Moment hierarchy for the transverse-field Ising ferromagnet on a 3/8-depleted triangular lattice, J = (−1, −1, −1, −1), h = 1.5

Spins 1/2 with Pauli matrices X, Y, Z sit on an infinite triangular lattice with 3/8 of its sites removed. Its 2D cell has ten sites (A1, A2, B1 to B4, C1 to C4), and C3(−1,1) is C3 shifted by (−1,1) cells. Each cell's 16 bonds form four symmetry classes:
class 1, J₁ = −1: B1–C1, B2–C3(−1,1), B3–C2(1,0), B4–C4(0,−1) (making dimers)
class 2, J₂ = −1: B1–C2, B2–C4, B3–C1, B4–C3 (making dimers)
class 3, J₃ = −1: A1–C1, A1–C3, A2–C2, A2–C4 (making three-site paths)
class 4, J₄ = −1: A1–B3, A1–B4, A2–B1, A2–B2 (making three-site paths)
H = Σ J ZᵢZⱼ − h Σ Xᵢ counts each bond once, with h = 1.5. Bound the ground-state energy per site, e.

Bounds and proved ranges are rounded outwards (lower ends down, upper ends up), and a tiny safety margin can shift even round values. Gaps and percentages come from the printed numbers.

Let z₁, z₂, z₃, z₄ be the means of ⟨ZZ⟩ over each class and x(A), x(B), x(C) those of ⟨X⟩ over each letter's sites. Then e = −0.4 z₁ − 0.4 z₂ − 0.4 z₃ − 0.4 z₄ − 0.3 x(A) − 0.6 x(B) − 0.6 x(C). Squares give a first bound. Products are symmetrized, so that anticommuting strings cancel, and a string outside H is bounded by ±1.
Call A1 site 0 and C1, C3, B3, B4 sites 1 to 4, with T₁ = Z₀Z₁+Z₀Z₂, T₂ = Z₀Z₃+Z₀Z₄ and T₃ = X₀. For V = −1.53 + 0.3 T₁ + 0.3 T₂ + T₃,
  0 ≤ V² = 2.3409 − 0.918 T₁ − 0.918 T₂ − 3.06 T₃ + 0.09 T₁² + 0.18 T₁T₂ + 0.6 T₁T₃ + 0.09 T₂² + 0.6 T₂T₃ + T₃².
On average T₁ = 2z₃, T₂ = 2z₄, T₃ = x(A), T₁² ≤ 4, T₁T₂ ≤ 2 + 2z₂, T₁T₃ = 0, T₂² ≤ 4, T₂T₃ = 0 and T₃² = 1, so 0.36 z₂ − 1.836 z₃ − 1.836 z₄ − 3.06 x(A) ≥ −4.4209.
Call B1 site 0 and C1, C2, A2 sites 1 to 3, with T₁ = Z₀Z₁, T₂ = Z₀Z₂, T₃ = Z₀Z₃ and T₄ = X₀. For V = −1.54 + 0.32 T₁ + 0.37 T₂ + 0.55 T₃ + T₄,
  0 ≤ V² = 2.3716 − 0.9856 T₁ − 1.1396 T₂ − 1.694 T₃ − 3.08 T₄ + 0.1024 T₁² + 0.2368 T₁T₂ + 0.352 T₁T₃ + 0.64 T₁T₄ + 0.1369 T₂² + 0.407 T₂T₃ + 0.74 T₂T₄ + 0.3025 T₃² + 1.1 T₃T₄ + T₄².
On average T₁ = z₁, T₂ = z₂, T₃ = z₄, T₄ = x(B), T₁² = 1, T₁T₂ ≤ 1, T₁T₃ ≤ 1, T₁T₄ = 0, T₂² = 1, T₂T₃ = z₃, T₂T₄ = 0, T₃² = 1, T₃T₄ = 0 and T₄² = 1, so −0.9856 z₁ − 1.1396 z₂ + 0.407 z₃ − 1.694 z₄ − 3.08 x(B) ≥ −4.5022.
Call C1 site 0 and B1, B3, A1 sites 1 to 3, with T₁ = Z₀Z₁, T₂ = Z₀Z₂, T₃ = Z₀Z₃ and T₄ = X₀. For V = −1.54 + 0.32 T₁ + 0.37 T₂ + 0.55 T₃ + T₄,
  0 ≤ V² = 2.3716 − 0.9856 T₁ − 1.1396 T₂ − 1.694 T₃ − 3.08 T₄ + 0.1024 T₁² + 0.2368 T₁T₂ + 0.352 T₁T₃ + 0.64 T₁T₄ + 0.1369 T₂² + 0.407 T₂T₃ + 0.74 T₂T₄ + 0.3025 T₃² + 1.1 T₃T₄ + T₄².
On average T₁ = z₁, T₂ = z₂, T₃ = z₃, T₄ = x(C), T₁² = 1, T₁T₂ ≤ 1, T₁T₃ ≤ 1, T₁T₄ = 0, T₂² = 1, T₂T₃ = z₄, T₂T₄ = 0, T₃² = 1, T₃T₄ = 0 and T₄² = 1, so −0.9856 z₁ − 1.1396 z₂ − 1.694 z₃ + 0.407 z₄ − 3.08 x(C) ≥ −4.5022.
Multiplying by 0.08539, 0.189 and 0.189 and adding gives e ≥ −2.07934 + R, with the remainder R = −0.02745 z₁ + 0.00003 z₂ + 0.00002 z₃ + 0.00002 z₄ − 0.03871 x(A) − 0.01788 x(B) − 0.01788 x(C) (rounded away from zero). Since z₁ ≤ 1, z₂ ≥ −1, z₃ ≥ −1, z₄ ≥ −1, x(A) ≤ 1, x(B) ≤ 1 and x(C) ≤ 1, R ≥ −0.10199. So e ≥ −2.1814.

Any state bounds e from above. These repeat a unit along the given cell vectors, perhaps with commuting or disjoint gates on top, so that interval arithmetic can evaluate them on the infinite lattice.
optimized unit | repeated by | e ≤
ten unentangled spins | (1,0) (0,1) | −1.9550
ten spins with 16 commuting gates exp(−iθSᶻSᶻ), one a bond, in local axes | (1,0) (0,1) | −1.9641
one 10-site cluster | (1,0) (0,1) | −1.9628
one 10-site cluster joined by two 4-site gates | (1,0) (0,1) | −1.9655

The matrix ⟨P†Q⟩ over any list of operators is positive semidefinite in every state. A ground state averaged over symmetries keeps its energy, so entries can be equated under translations and 4 point operations, and many vanish or coincide by spin symmetries and time reversal. Optimizing over the remaining entries, or moments, is a semidefinite program, whose dual certificate is verified in interval arithmetic. Lists are centred on A1, B1 and C1, with 1 included, and reach is the sum of an operator's sites' distances from the centre, in bonds. For example, with A1, C1, B3, C3 as sites 0 to 3, the matrix's real part includes
P \ Q | Z₀ | Z₁ | Z₂ | Z₃ | iY₀
Z₀ | 1 | z₃ | z₄ | z₃ | x(A)
Z₁ | z₃ | 1 | z₂ | ⟨Z₁Z₃⟩ | 0
Z₂ | z₄ | z₂ | 1 | ⟨Z₂Z₃⟩ | 0
Z₃ | z₃ | ⟨Z₁Z₃⟩ | ⟨Z₂Z₃⟩ | 1 | 0
iY₀ | x(A) | 0 | 0 | 0 | 1

rung | operators added (how many at each centre) | moments | e ≥ | relative gap to −1.9655 | seconds
1 | X, Y, Z to reach 1 (15+12+12); H's own bond strings to reach 1 (4+3+3) | 51 | −2.0459 | 4.1% | <0.1
2 | X, Y, Z to reach 2 (27+27+27); H's own bond strings to reach 2 (6+4+4) | 156 | −2.0154 | 2.5% | <0.1
3 | other Pauli strings on bonds to reach 2 (48+32+32) | 455 | −1.9856 | 1.0% | 0.1
4 | products of spins two steps apart to reach 2 (72+63+63) | 1116 | −1.9784 | 0.66% | 0.6
5 | three-spin products to reach 2 (162+81+81) | 1151 | −1.9761 | 0.54% | 1
6 | X, Y, Z to reach 3 (51+48+48); H's own bond strings to reach 4 (10+11+11); products of spins two steps apart to reach 3 (108+90+90) | 4447 | −1.9711 | 0.28% | 18
Three-spin products live on connected triples.

Starting from rung 5's −1.9761, each group of operators is either dropped or extended by one shell, and the extensions' gains were used to choose rung 6:
operators | e ≥ if dropped | next reach (how many) | moments | e ≥ if extended
X, Y, Z | −1.9762 | 3 (51+48+48) | 3089 | −1.9716
H's own bond strings | −1.9761 | 3 (10+9+9) | 1403 | −1.9754
other Pauli strings on bonds | −1.9764 | 3 (80+72+72) | 2787 | −1.9734
products of spins two steps apart | −1.9777 | 3 (108+90+90) | 2119 | −1.9739
three-spin products | −1.9784 | not run | – | –
Dropping three-spin products costs most, 0.0023 or 22% of that rung's gap. Of the extensions that were run, that of X, Y, Z gains most, 0.0045 or 42% of that rung's gap. Adding other Pauli strings on bonds gained 0.0298 at first, but only 0.0003 of that is lost by dropping them now.

Rung 6 raises the −2.1814 worked out above to −1.9711, with a separate certificate that isn't printed. So −1.9711 ≤ e ≤ −1.9655, which is 0.0105 to 0.0161 below the unentangled state's −1.9550. Quantum Monte Carlo on 800 sites at temperature 1/10 gives an uncertified −1.9651 ± 0.0002, which is 0.0004 above the upper bound, but within twice its error of it. Minimizing and maximizing a mean under rung 5 and e ≤ −1.9655 bounds it too.
symmetry-averaged mean | rung 6, uncertified | best trial state | proved range
z₁ | 0.727 | 0.737 | 0.602 to 0.811
z₂ | 0.731 | 0.741 | 0.612 to 0.815
z₃ | 0.763 | 0.776 | not run
z₄ | 0.763 | 0.776 | not run
x(A) | 0.450 | 0.429 | not run
x(B) | 0.536 | 0.521 | not run
x(C) | 0.536 | 0.521 | 0.424 to 0.664
ZZ on A1–C2(1,0) (2 steps) | 0.744 | not run | 0.599 to 0.844
ZZ on A1–B1 (2 steps) | 0.744 | not run | 0.599 to 0.844
ZZ on A1–B1(1,0) (3 steps) | 0.743 | not run | 0.589 to 0.847
ZZ on A1–A2 (3 steps) | 0.782 | not run | not run
ZZ on A1–C4 (4 steps) | 0.743 | not run | not run

At other values of h, rung 5 and a state with commuting gates, its repeating unit and angles chosen afresh for each row, give these bounds, beside some of the rung's uncertified means:
h | e ≥ | e ≤ | relative gap | x(A) | x(B) | x(C) | ZZ on A1–C2(1,0)
0 | −1.6001 | −1.5999 | 0.013% | 0.00 | 0.00 | 0.00 | 1.00
0.5 | −1.6398 | −1.6396 | 0.012% | 0.13 | 0.17 | 0.17 | 0.98
1 | −1.7619 | −1.7598 | 0.12% | 0.27 | 0.35 | 0.35 | 0.90
2 | −2.2959 | −2.2598 | 1.6% | 0.69 | 0.76 | 0.76 | 0.46
2.5 | −2.7060 | −2.6727 | 1.2% | 0.84 | 0.89 | 0.89 | 0.22
3.5 | −3.6317 | −3.6227 | 0.25% | 0.94 | 0.96 | 0.96 | 0.07